Casimir bounds for spins 3/2 on a polyhedron of 5 triangles, 2 quadrilaterals and 1 pentagon

All 8 sites have spin s = 3/2. H = Σ J Sᵢ·Sⱼ over 14 bonds:
J = 1 on 1–2, 1–3, 1–8, 2–3, 2–6, 3–4, 3–5, 3–6, 4–5, 4–7, 5–6, 6–7, 6–8, 7–8
Bound E₀, the lowest of its 65,536 energies, by splitting H into solvable pieces.

Bounds are rounded outwards (lower ones down, upper ones up). Gaps, the slack and its shares come from the printed numbers.

If H is a sum of pieces, E₀ is at least the sum of their lowest eigenvalues. S(A) sums the spins on the sites A, so S(A)² = Σ s(s+1) + 2Σ Sᵢ·Sⱼ. Two such spins of sizes a and b, coupled to c (written a ⊗ b → c), have S(A)·S(B) = [c(c+1) − a(a+1) − b(b+1)]/2. Images are under (1 4)(2 5)(7 8).

Minimizing each bond, E₀ ≥ −14×(3/2)×(3/2 + 1) = −52.5. That would need S₃·S(1,2,4,5,6) = −5×3.75 = −18.75, below its minimum −12.75.

A star is a site with some of its neighbours. A linear program shares the couplings among stars:
  0.5 S₃·S(1,2,4,5,6) ≥ −0.5×(3/2)×(15/2 + 1) = −6.375
  0.5 S₆·S(2,3,5,7,8) ≥ −0.5×(3/2)×(15/2 + 1) = −6.375
  0.5 S₁·S(2,3,8) ≥ −0.5×(3/2)×(9/2 + 1) = −4.125; likewise S₄·S(3,5,7)
  0.5 S₂·S(1,3,6) ≥ −0.5×(3/2)×(9/2 + 1) = −4.125; likewise S₅·S(3,4,6)
  0.5 S₇·S(4,6,8) ≥ −0.5×(3/2)×(9/2 + 1) = −4.125; likewise S₈·S(1,6,7)
Pairs in several pieces get their full J: 2×0.5 = 1 on 1–2, 1–3, 1–8, 2–3, 2–6, 3–6, 6–7, 7–8 (and pairs equivalent by symmetry). So E₀ ≥ −6.375 − 6.375 − 2×4.125 − 2×4.125 − 2×4.125 = −37.5. No weights do better: ⟨Sᵢ·Sⱼ⟩ = −3 on 1–2, 1–3, 2–6, 3–4, 4–5, 5–6; −2.25 on 1–8, 2–3, 3–5, 3–6, 4–7, 6–7, 6–8; −3.75 on 7–8 obeys all such inequalities at this energy. But it makes S(1,2,3)² = 11.25 + 2×(−2×3 − 2.25) = −5.25, below its minimum 0.75.

Adding triangles:
  0.5 S₁·S(2,8) ≥ −0.5×(3/2)×(3 + 1) = −3; likewise S₄·S(5,7)
  0.5 S₁·S(3,8) ≥ −0.5×(3/2)×(3 + 1) = −3; likewise S₄·S(3,7)
  0.25 S(1,2,3)² ≥ 0.25×(1/2)×(3/2) = 0.1875; likewise S(3,4,5)²
  0.25 S(2,3,6)² ≥ 0.25×(1/2)×(3/2) = 0.1875; likewise S(3,5,6)²
  0.5 S₆·S(2,5) ≥ −0.5×(3/2)×(3 + 1) = −3
  0.5 S(6,7,8)² ≥ 0.5×(1/2)×(3/2) = 0.375
Pairs in several pieces get their full J: 2×0.5 = 1 on 1–2, 1–3, 1–8, 2–3, 2–6, 3–6 (and pairs equivalent by symmetry). Subtract the squares' s(s+1) terms, 4.5×3.75 = 16.875. So E₀ ≥ −2×3 − 2×3 + 2×0.1875 + 2×0.1875 − 3 + 0.375 − 16.875 = −30.75. Bicliques such as S(1,6)·S(2,3,8) gain nothing.

S(A)², S(B)² and S(A)·S(B) commute, so mixed pieces are solvable too, bonded or not:
  S₆·S(2,3,5,7,8) + (19/125) S(2,3,5,7,8)² is least at 3/2 ⊗ 9/2 → 3: (−33/4) + (19/125)×(99/4) = −561/125
  −(21/100) S(7,8)·S(2,3,5) + (39/250) S(7,8)² + (1/25) S(2,3,5)² is least at 3 ⊗ 9/2 → 15/2: −(21/100)×(27/2) + (39/250)×12 + (1/25)×(99/4) = 27/1000
  S₁·S(2,3,8) + (211/1000) S(2,3,8)² is least at 3/2 ⊗ 7/2 → 2: (−27/4) + (211/1000)×(63/4) = −13707/4000 [2 images]
  −(24/125) S(2,3)·S(7,8) + (6/125) S(2,3)² + (12/125) S(7,8)² is least at 3 ⊗ 3 → 6: −(24/125)×9 + (6/125)×12 + (12/125)×12 = 0 [2 images]
  −(24/125) S₂·S(5,8) + (49/1000) S(5,8)² is least at 3/2 ⊗ 2 → 7/2: −(24/125)×3 + (49/1000)×6 = −141/500 [2 images]
  −(33/250) S₇·S(3,5) + (49/1000) S(3,5)² is least at 3/2 ⊗ 2 → 7/2: −(33/250)×3 + (49/1000)×6 = −51/500 [2 images]
Pairs in several pieces get their full J: 211/500 + 38/125 + 49/500 + 12/125 + 2/25 = 1 on 2–3; 38/125 + 2/25 − 2×24/125 = 0 on 2–5; 38/125 + 49/500 − 24/125 − 21/100 = 0 on 2–7; 211/500 + 38/125 − 33/250 − 2×24/125 − 21/100 = 0 on 2–8, 3–7; 39/125 + 38/125 + 2×24/125 = 1 on 7–8 (and pairs equivalent by symmetry). Subtract the squares' s(s+1) terms, (1713/500)×(15/4) = 5139/400. So E₀ ≥ −561/125 + 27/1000 − 2×13707/4000 − 2×141/500 − 2×51/500 − 5139/400 = −2493/100.

Any state's mean energy bounds E₀ from above. A collinear state with 2, 3, 5, 7, 8 down frustrates 2–3, 3–5, 7–8 and gives −11×2.25 + 3×2.25 = −18. In a coupled state Sᵢ acts as gᵢS(A) (projection theorem), with g = 1 at first. Joining A to B adds the energy K times the product S(A)·S(B), where K = Σ J gᵢgⱼ over the bonds between them:
  Align S(2,8) to 3: g = 1/2.
  S₃ with S₅, 3/2 ⊗ 3/2 → 2: product (6 − 3.75 − 3.75)/2 = −0.75, K = 1, energy −0.75; g scales by 1/2 and 1/2.
  S(3,5) with S₇, 2 ⊗ 3/2 → 7/2: product (15.75 − 6 − 3.75)/2 = 3, K = 0, energy 0; g scales by (6 + 3)/15.75 = 4/7 and 3/7.
  S₁ with S(2,8), 3/2 ⊗ 3 → 3/2: product (3.75 − 3.75 − 12)/2 = −6, K = 2×1×(1/2) = 1, energy −6; g scales by (3.75 − 6)/3.75 = −3/5 and 8/5.
  S(3,5,7) with S₄, 7/2 ⊗ 3/2 → 2: product (6 − 15.75 − 3.75)/2 = −6.75, K = 2×1×(2/7) + 1×(3/7) = 1, energy −6.75; g scales by (15.75 − 6.75)/6 = 3/2 and −1/2.
  S(1,2,8) with S(3,4,5,7), 3/2 ⊗ 2 → 7/2: product (15.75 − 3.75 − 6)/2 = 3, K = 1×(−3/5)×(3/7) + 1×(3/7)×(4/5) + 1×(9/14)×(4/5) = 0.6, energy 1.8; g scales by (3.75 + 3)/15.75 = 3/7 and 4/7.
  S(1…5,7,8) with S₆, 7/2 ⊗ 3/2 → 2: product (6 − 15.75 − 3.75)/2 = −6.75, K = 2×1×(12/35) + 2×1×(12/49) + 1×(18/49) = 54/35, energy −729/70.
So E₀ ≤ −0.75 − 6 − 6.75 + 1.8 − 729/70 = −774/35, with S = 2.

method | certified E₀ | relative gap to −23.600
14 bonds | ≥ −52.500 | 122%
+ 76 stars | ≥ −37.500 | 59%
+ 5 triangles | ≥ −30.750 | 30%
+ 9 bicliques | ≥ −30.750 | 30%
10 pieces as above | ≥ −24.930 | 5.6%
best mixed pieces found (0.2 s) | ≥ −24.919 | 5.6%
SDP, ⟨O†O⟩ ≥ 0 for O linear in the spins (16 moments, <0.1 s) | ≥ −30.860 | 31%
SDP, O quadratic (230 moments, 0.1 s) | ≥ −24.129 | 2.2%
collinear | ≤ −18.000 | 24%
coupled | ≤ −22.114 | 6.3%
matrix-product state (44 multiplets kept, S = 1, 1 s) | ≤ −23.600 | 0

Uncertified ⟨Sᵢ·Sⱼ⟩, averaged over images, in the matrix-product state (coupled state in brackets): −2.27 (−2.46) on 1–2, −1.66 (−1.35) on 1–3, −2.61 (−2.95) on 1–8, −0.18 (0.14) on 2–3, −2.23 (−1.98) on 2–6, −1.41 (−1.65) on 3–6, −1.56 (−2.40) on 6–7, −1.19 (1.54) on 7–8. The last split's slack, −23.6 + 24.93 = 1.33, divides among its pieces by how far their means in that state (from unrounded correlations) exceed their minima:
piece | mean | minimum | share with images
S₁·S(2,3,8) + 0.211 S(2,3,8)² | −3.27 | −13707/4000 | 24%
−0.132 S₇·S(3,5) + 0.049 S(3,5)² | 0.046 | −0.102 | 22%
−0.192 S(2,3)·S(7,8) + 0.048 S(2,3)² + 0.096 S(7,8)² | 0.136 | 0 | 20%
−0.21 S(7,8)·S(2,3,5) + 0.156 S(7,8)² + 0.04 S(2,3,5)² | 0.184 | 0.027 | 12%
−0.192 S₂·S(5,8) + 0.049 S(5,8)² | −0.207 | −0.282 | 11%
S₆·S(2,3,5,7,8) + 0.152 S(2,3,5,7,8)² | −4.35 | −4.488 | 10%
Rounding makes the shares total 99%.